The best order of 8 unequal inverse-square repellers on a ring

8 classical particles move on a circle of radius 1: 4 of kind A (charge q = 1), 1 of kind B (charge q = 2), 2 of kind C (charge q = 3) and 1 of kind D (charge q = 6). A pair at chord distance r adds qq′/r². Find the order in the ground state, and enclose its energy E₀.

Bounds, including the cost of other orders, are rounded outwards (lower ones down, upper ones up) after allowing for numerical error, which can move even a round value, and the closest rival's energy is rounded down and its slack up. Percentages come from the printed bounds.

Clusters first. Each pair is best off diametrically opposite, which gives AA 6 × 0.25, AB 4 × 0.5, AC 8 × 0.75, AD 4 × 1.5, BC 2 × 1.5, BD 1 × 3, CC 1 × 2.25, CD 2 × 4.5. So E₀ ≥ 32.75. The sum of a triple's three such pair energies has the minimum (certified as below) AAA 1.000 (×4), AAB 1.640 (×6), AAC 2.250 (×12), AAD 4.000 (×6), ABC 3.547 (×8), ABD 6.204 (×4), ACC 4.779 (×4), ACD 8.311 (×8), BCC 6.956 (×1), BCD 11.638 (×2), CCD 14.763 (×1). Each pair lies in 6 triples, and dividing the total by 6 gives E₀ ≥ 41.43. The 70 clusters of 4, divided by 15, give 49.88. The 56 clusters of 5, divided by 20, give 58.43.

In a fixed cyclic order a pair's angle θ stays between 0 and 2π, and with r = 2 sin(θ/2) its energy has a second derivative of at least (1/8)qq′. Under shifts δ with Σqδ = 0, the pairs' Taylor terms ½ × (1/8)qq′(δ − δ′)² add up to (9/8)Σqδ², as Σq = 18. So trial angles with net torques G (per radian) bound their whole order by E ≥ E_trial − Σ (2/9)G²/q. Take ABACACAD at 0, 38.7, 76.6, 119.4, 162.6, 206, 250.4, 305.6 degrees. For each later particle, a row gives the distance, the pair energy and the torque on that particle, each calculated from the angles.
A₁ | 0.663, 4.554365, 12.969 | 1.24, 0.650828, 0.824 | 1.727, 1.006101, 0.588 | 1.977, 0.255854, 0.039 | 1.949, 0.789975, −0.182 | 1.634, 0.374405, −0.264 | 0.914, 7.179146, −13.969
B₂ | 0.649, 4.741226, 13.809 | 1.295, 3.578261, 4.212 | 1.765, 0.641954, 0.342 | 1.988, 1.518576, 0.169 | 1.924, 0.540304, −0.153 | 1.452, 5.692174, −5.392
A₃ | 0.73, 5.633377, 14.375 | 1.364, 0.537494, 0.576 | 1.808, 0.917582, 0.434 | 1.997, 0.250733, 0.014 | 1.82, 1.81153, −0.826
C₄ | 0.736, 5.534415, 13.978 | 1.372, 4.783704, 5.076 | 1.82, 0.905765, 0.413 | 1.997, 4.513199, −0.244
A₅ | 0.739, 5.485958, 13.786 | 1.387, 0.51996, 0.54 | 1.897, 1.667931, 0.558
C₆ | 0.756, 5.253438, 12.873 | 1.528, 7.713611, 6.519
A₇ | 0.927, 6.988341, 13.367
particle | G | slack
A₁ | −0.005 | 5.6×10⁻⁶
B₂ | −0.018 | 3.6×10⁻⁵
A₃ | 0.06 | 0.00080
C₄ | −0.048 | 0.00017
A₅ | 0.051 | 0.00058
C₆ | −0.109 | 0.00088
A₇ | 0.056 | 0.00070
D₈ | 0.013 | 6.3×10⁻⁶
The rows' pair energies sum to 14.810674 + 16.712495 + 9.150716 + 15.737083 + 7.673849 + 12.967049 + 6.988341. The minimum for ABACACAD is therefore in [84.0370, 84.0403].

trial for ABACACAD | lower | upper | gap/E₀
equal spacing | −13 | 88 | 120%
equilibrium rounded to 5° | 64 | 85 | 25%
equilibrium rounded to 1° | 83.0 | 84.1 | 1.3%
equilibrium rounded to 0.1° | 84.0370 | 84.0403 | 0.0039%
Measured from the final upper bound, the cluster bounds leave 61%, 51%, 41% and 30%.

The closest rival, AACACBAD, taken at 0, 31.7, 74.5, 117.7, 161, 212.5, 251.5, 306.1, has the torques −0.037, 0.0331, −0.0028, 0.0157, 0.0354, −0.149, 0.1004, 0.0043, so it can't go below its energy less its slack, 84.0859 − 0.0055 = 84.0804. Certifying all 54 orders (up to rotation and reflection) at their equilibria, in interval arithmetic, took 0.07 s. The table has the lowest 14 and the highest two.
rank | order | spacings, each to the nearest degree | E, at least
1 | ABACACAD | 39, 38, 43, 43, 43, 44, 55, 54 | 84.04013
2 | AACACBAD | 32, 43, 43, 43, 51, 39, 55, 54 | 84.0858
3 | ABACADAC | 38, 38, 43, 44, 55, 55, 44, 43 | 84.164
4 | AACBACAD | 32, 43, 51, 38, 43, 44, 55, 54 | 84.170
5 | AACABCAD | 32, 43, 43, 38, 51, 45, 55, 54 | 84.187
6 | AABCACAD | 31, 38, 51, 43, 43, 44, 55, 54 | 84.193
7 | AACBCAAD | 32, 43, 52, 52, 43, 32, 54, 54 | 84.230
8 | AACCABAD | 32, 43, 57, 43, 38, 39, 54, 54 | 84.258
9 | AACADABC | 31, 42, 44, 55, 55, 39, 51, 42 | 84.261
10 | AACACABD | 32, 43, 43, 43, 43, 39, 64, 54 | 84.318
11 | AABCADAC | 31, 37, 51, 44, 55, 55, 44, 42 | 84.423
12 | AABCCAAD | 31, 38, 51, 58, 43, 32, 54, 54 | 84.429
13 | AABACCAD | 31, 37, 38, 43, 58, 45, 55, 54 | 84.450
14 | AAACBCAD | 31, 31, 42, 51, 52, 45, 55, 53 | 84.472
53 | AAAABDCC | 30, 29, 30, 37, 63, 71, 58, 42 | 86.21
54 | AAAABCDC | 30, 29, 30, 37, 51, 71, 71, 42 | 86.48
The first equilibrium's energy is at most 84.04014. So 84.04013 ≤ E₀ ≤ 84.04014, and the ground state is ABACACAD. Any inequivalent order costs at least 0.045 more, about 0.054% of E₀.